A nuclear rotor with two frozen quasiparticles at spin 9: bounds from sums of squares

A rigid core with rotational constants a_k = 4, 12, 3 carries a fixed angular momentum j = (11/2, 0, 13/2). Its energy is Σ a_k (S_k − j_k)², less the constant 247.75. On the 19 states of S = 9, with [S_x, S_y] = iS_z,
H = 4 S_x² + 12 S_y² + 3 S_z² − 44 S_x − 39 S_z.
Bound the lowest eigenvalue E.

Bounds are rounded outwards (lower ones down, upper ones up). Gaps and percentages come from the printed numbers, unless stated otherwise.

A coherent state along the unit vector n has ⟨S_x²⟩ = 76.5 n_x² + 4.5, so ⟨H⟩ = 306 n_x² + 918 n_y² + 229.5 n_z² − 396 n_x − 351 n_z + 85.5. At n = (0.65, 0, √0.5775), E ≤ −176.8. At the unrounded minimum the curvatures of ⟨H⟩/S are 61.00 and 204.1, so harmonic fluctuations would lower its −176.82 by (√204.1 − √61.00)²/4, to −187.30 (uncertified). With m the projection on the unrounded best n, the states m = 8 and 7 lie 133 and 256 above m = 9, and |⟨9|H|7⟩| ≈ 52.1. Mixing m ≥ 7 gives E ≤ −186.99, m ≥ 5 gives E ≤ −188.06 and m ≥ 1 gives E ≤ −188.17.

Berezin–Lieb. H is an integral over coherent-state projectors, which resolve the identity, of a function found by S_x → 10 n_x and S_x² → 10·10.5 n_x² − 5. So E is at least that function's minimum on the sphere. The function is 420 n_x² + 1260 n_y² + 315 n_z² − 440 n_x − 390 n_z − 95. Adding −63 (n² − 1) and completing squares, E ≥ −95 + 63 − 220²/357 − 195²/252 ≥ −318.5.

Real squares. Adding −0.3 times the Casimir S_x² + S_y² + S_z² = 90 gives H − 27 = 3.7 S_x² + 11.7 S_y² + 2.7 S_z² − 44 S_x − 39 S_z. Completing each square, E ≥ 27 − 22²/3.7 − 19.5²/2.7 ≥ −244.7. Equality would need the sharp values S_x ≈ 5.95, S_y = 0 and S_z ≈ 7.22, against ΔS_x ΔS_y ≥ |⟨S_z⟩|/2 ≈ 3.61.

Complex squares are positive too, and bring in the commutators:
A = 3.5 S_x + 5 iS_y − 20.35, A†A = 12.25 S_x² + 25 S_y² − 142.45 S_x − 17.5 S_z + 414.1225,
B = 2.5 S_z − 3.3 iS_y − 17, B†B = 10.89 S_y² + 6.25 S_z² − 8.25 S_x − 85 S_z + 289.
With −0.5 times the Casimir,
H − 45 = 3.5 S_x² + 11.5 S_y² + 2.5 S_z² − 44 S_x − 39 S_z = A†A/3.5 + B†B/2.5 + r S_y² − 20.35²/3.5 − 17²/2.5,
where r = 11.5 − 5²/3.5 − 3.3²/2.5 ≈ 0.0011 > 0. So E ≥ 45 − 20.35²/3.5 − 17²/2.5 ≥ −188.93.

Diagonalization gives E ≤ −188.1752, which is about 11.4 below the best coherent state's −176.82. Gaps are shares of that 11.4. The ground state's unrounded moments give ⟨A†A/3.5⟩ ≈ 0.26, ⟨B†B/2.5⟩ ≈ 0.48 and ⟨r S_y²⟩ ≈ 0.0028. The harmonic estimate is too high by 7.7%. The best sums of squares of polynomials of degree d in the spin give these bounds, beside the (uncertified) moments of their dual solutions. Each row has its own certificate, which isn't printed, so d = 1 can beat the rounded squares above.
d | operators | E ≥ | gap | ⟨S_x²⟩ | ⟨S_y²⟩ | ⟨S_z²⟩ | ⟨S_x⟩ | ⟨S_z⟩ | time
1 | 4 | −188.8785 | 6.2% | 38.68 | 2.30 | 49.02 | 5.81 | 6.73 | 20 ms
2 | 9 | −188.1754 | 0.0018% | 38.47 | 2.41 | 49.12 | 5.80 | 6.74 | 50 ms
exact | – | −188.1753 | – | 38.47 | 2.41 | 49.12 | 5.80 | 6.74 | –

For other spins, with the linear terms multiplied by S/9, the energy, that scale and each method's gap are below. The row S = 9 uses the figures above, and the others unrounded ones.
S | E ≤ | scale | Berezin–Lieb | real squares | d = 1 | d = 2
2 | 1.0 | 2.46 | 1324% | 492% | 30% | 0.11%
9/2 | −32.3 | 5.65 | 1195% | 494% | 13% | ≤0.01%
9 | −188.1 | 11.4 | 1143% | 496% | 6.2% | 0.0018%
18 | −870.3 | 22.8 | 1125% | 500% | 3.1% | ≤0.01%
36 | −3716.3 | 45.5 | 1114% | 501% | 1.5% | ≤0.01%